Relaxation rate of a birth–death process with mate-limited reproduction

A count n = 0, 1, 2, … rises by one at rate b(n) = 2(n + 1) + 6n²/(n + 5) (stimulated and spontaneous emission + mate-limited reproduction) and falls by one at rate d(n) = 0.2n(n − 1)(n − 2) + 40n/(n² + 25) (three-body loss + substrate-inhibited removal). Bound the generator's gap Δ, with no cut-off on n.

Bounds are rounded outwards (lower ones down, upper ones up), and the constant B in Hardy's inequality is rounded up. Percentages come from the printed bounds.

For any observable f, the differences f(n+1) − f(n) decay under a tridiagonal matrix whose row n is −d(n), a(n) = b(n) + d(n+1), −b(n+1). Constants drop out, so its lowest level is Δ. A positive trial vector with successive ratios v(n) gives Chen's Barta-type bound Δ ≥ inf κ(n), κ = a(n) − d(n)/v(n−1) − b(n+1)v(n).
With v = 1, κ = (3n⁸ + 36n⁷ + 230n⁶ + 1184n⁵ + 2607n⁴ − 9980n³ − 41600n² − 318000n − 142500)/[5(n + 6)(n + 5)(n² + 25)(n² + 2n + 26)], and runs −19/13, −3.21, −3.35, −1.94, 0.964, 5.30, …. Its least value is at n = 2, and gives no bound.

From π(n+1)/π(n) = b(n)/d(n+1), the equilibrium π runs 0.0193, 0.0250, 0.0454, 0.0905, 0.1533, 0.1981, 0.1914, 0.1406, 0.0805, 0.0367, 0.0136, 0.0042, …, with median 5. Hardy's inequality gives Δ ≥ 1/(4B), where B is the largest product of a tail's probability and the resistance Σ1/(πb) between it and the median. From the unrounded π, the largest on each side are 0.01926 × 37.35 for n ≤ 0 and 0.2770 × 0.3423 for n ≥ 7. So Δ ≥ 1/(4 × 0.72) ≥ 0.347.

To force κ ≥ x, take p(n) = b(n+1)v(n) from the pivots p(n) = a(n) − x − b(n)d(n)/p(n−1). Long values of b, d and a are shown to five digits, but used unrounded:
n | b | d | a | p at x = 1.23, rounded down | at 1.24, up
0 | 2 | 0 | 46/13 | 2.308 | 2.299
1 | 5 | 20/13 | 225/29 | 3.195 | 3.173
2 | 66/7 | 80/29 | 8424/595 | 4.787 | 4.721
3 | 14.75 | 402/85 | 23.452 | 7.649 | 7.437
4 | 62/3 | 1784/205 | 110/3 | 11.92 | 11.25
5 | 27 | 16 | 3351/61 | 17.46 | 15.3
6 | 370/11 | 1704/61 | 79.420 | 24.37 | 16.77
7 | 40.5 | 1694/37 | 111.30 | 33.97 | −0.5135
8 | 618/13 | 70.796 | 151.73 | 51.43 | –
9 | 383/7 | 104.20 | 7067/35 | 89.83 | –
10 | 62 | 147.2 | 19200/73 | – | –
As p(9) ≥ b(10), continue with v = 1. Then κ(10 + j) − 1.23 ≥ (60j⁸ + 5520j⁷ + 222877j⁶ + 5162701j⁵ + 75059021j⁴ + 700917707j³ + 4098410820j² + 13672714350j + 19801410000)/[100(j + 16)(j + 15)(j² + 22j + 146)(j² + 20j + 125)] ≥ 0, so Δ ≥ 1.23. The pivot −0.5135 shows that a finite block has a level at or below 1.24, so Δ ≤ 1.24.

The same two tests, with x optimized:
pivots kept | tail v | Δ ≥ | Δ ≤ | width over the best upper bound | seconds
2 | 1 | none | 2.17 | – | 0.4
4 | 1 | none | 1.42 | – | 0.4
6 | 1 | 0.874 | 1.273 | 32% | 0.4
7 | 1 | 1.176 | 1.251 | 6.1% | 0.4
9 | 1 | 1.2300 | 1.2349 | 0.40% | 0.4
11 | 1 | 1.23242 | 1.23271 | 0.024% | 0.4
13 | 1 | 1.23252 | 1.23254 | 0.0016% | 0.4

So 1.23252 ≤ Δ ≤ 1.23254, a width of 0.0016% of the upper bound. Hardy reaches 28% of that bound. The test function n has ⟨b⟩/Var n ≈ 29.66/4.349, about 5.53 times that bound (uncertified).